H₂⁺ in a hard spheroid

Let r₁ and r₂ be the distances from z = −1.5 and z = 1.5 on the axis. An electron is kept to r₁ + r₂ < 15, with ψ = 0 on the boundary and H = −½∇² − 1/r₁ − 1/r₂, in atomic units. Enclose E, the lowest level with L_z = 1, in the 3D continuum.

Bounds are rounded outwards (lower ones down, upper ones up), as are the least and greatest ratios before they are added. Gaps come from the printed numbers.

Removing the wall and merging the charges gives E ≥ −1/2.

With ξ, η = (r₁ ± r₂)/3 and ψ = (x + iy) f(ξ)g(η), 2r₁r₂(H − ε)ψ/ψ = α(ξ) + β(η), where
  αf = (1 − ξ²)f″ − 4ξf′ − (4.5εξ² + 6ξ)f,
  βg = (η² − 1)g″ + 4ηg′ + 4.5εη²g.
For positive f and g that vanish at the wall, min α + min β ≥ 0 proves E ≥ ε, and max α + max β ≤ 0 proves E ≤ ε, since (H − ε)ψ/ψ then has one sign (Barta). Put ξ = 1 + 4t in f and η = 1 − 2t in g, with derivatives in t from now on. When a quotient's numerator and denominator are expanded in t^j(1 − t)^(n − j), it is a weighted mean of the ratios of their coefficients.

At ε = −0.43:
  αf = −(½t + t²)f″ − (1 + 4t)f′ − (4.065 + 8.52t − 30.96t²)f, and a finite α needs f″(1) = −(10/3)f′(1),
  f = (1 − t)(80 − 297t + 515t² − 516t³ + 310t⁴ − 104t⁵ + 15t⁶) = 80 − 377t + 812t² − 1031t³ + 826t⁴ − 414t⁵ + 119t⁶ − 15t⁷,
  α = (51.8 − 25.295t + 428.765t² − 3672.38t³ + 9975.57t⁴ − 13237.8t⁵ + 9372.705t⁶ − 3347.64t⁷ + 464.4t⁸)/(80 − 297t + 515t² − 516t³ + 310t⁴ − 104t⁵ + 15t⁶),
  with ratios 51.8/80 ≈ 0.648, 389.105/343 ≈ 1.134, 1702.1/676 ≈ 2.518, 1269.815/817 ≈ 1.554, 785.82/660 ≈ 1.191, 531.455/361 ≈ 1.472, 139.605/131 ≈ 1.066, 34.675/29 ≈ 1.196, (81/8)/3 ≈ 3.375.
  βg = −(t − t²)g″ − (2 − 4t)g′ − (1.935 − 7.74t + 7.74t²)g,
  g = 2 − 2t + 3t² − 2t³ + t⁴,
  β = (0.13 − 6.65t + 17.235t² − 13.43t³ − 12.635t⁴ + 23.22t⁵ − 7.74t⁶)/(2 − 2t + 3t² − 2t³ + t⁴),
  with ratios 0.13/2 ≈ 0.065, −5.87/10 ≈ −0.587, −14.065/23 ≈ −0.612, −8.39/30 ≈ −0.280, −14.065/23 ≈ −0.612, −5.87/10 ≈ −0.587, 0.13/2 ≈ 0.065.
Since 0.64 − 0.62 > 0, E ≥ −0.43.

At ε = −0.33:
  αf = −(½t + t²)f″ − (1 + 4t)f′ − (4.515 + 12.12t − 23.76t²)f,
  f = (1 − t)(44 − 130t + 180t² − 142t³ + 66t⁴ − 17t⁵ + 2t⁶) = 44 − 174t + 310t² − 322t³ + 208t⁴ − 83t⁵ + 19t⁶ − 2t⁷,
  α = (−24.66 − 6.33t + 580.34t² − 2141.27t³ + 3608.85t⁴ − 3267.085t⁵ + 1625.17t⁶ − 428.16t⁷ + 47.52t⁸)/(44 − 130t + 180t² − 142t³ + 66t⁴ − 17t⁵ + 2t⁶),
  with ratios −24.66/44 ≈ −0.560, −203.61/222 ≈ −0.917, −154.45/502 ≈ −0.308, −173.12/672 ≈ −0.258, −340.15/586 ≈ −0.580, −240.095/341 ≈ −0.704, −53.995/129 ≈ −0.419, −9.575/29 ≈ −0.330, −5.625/3 ≈ −1.875.
  βg = −(t − t²)g″ − (2 − 4t)g′ − (1.485 − 5.94t + 5.94t²)g,
  g = 2 − t + t²,
  β = (−0.97 + 3.365t − 9.305t² + 11.88t³ − 5.94t⁴)/(2 − t + t²),
  with ratios −0.97/2 ≈ −0.485, −0.515/7 ≈ −0.074, −5.03/10 ≈ −0.503, −0.515/7 ≈ −0.074, −0.97/2 ≈ −0.485.
Since −0.25 − 0.07 < 0, E ≤ −0.33.

Polynomials fitted to flatten α and β do better, and are checked exactly. Numerical solutions guide the fits and each ε. The ranges are taken at ε ≈ E, and gaps are relative to the free level's binding 1/8 for charge 1. Degrees 2, 3 and 4 gave no enclosure.
degree | range of α | range of β | lower | upper | relative gap | seconds
6 | 0.29 | 9.3e-6 | −0.397 | −0.373 | 0.19 | 0.2
8 | 0.022 | 4.5e-8 | −0.3814 | −0.3799 | 0.012 | 0.2
11 | 0.0011 | 1.5e-10 | −0.380796 | −0.380725 | 5.7e-4 | 0.2
15 | 7.1e-6 | 1.4e-15 | −0.38076148 | −0.38076104 | 3.5e-6 | 0.3
20 | 1.3e-8 | 8.0e-16 | −0.38076125999 | −0.38076125920 | 6.3e-9 | 0.3
α and β approach the separation constants 0.3567 and −0.3567 (uncertified).

Varying the wall's ξ:
wall's ξ | lower | upper
3.8 | −0.34809 | −0.34808
5 | −0.38077 | −0.38076
6.6 | −0.38613 | −0.38609
8.2 | −0.38655 | −0.38630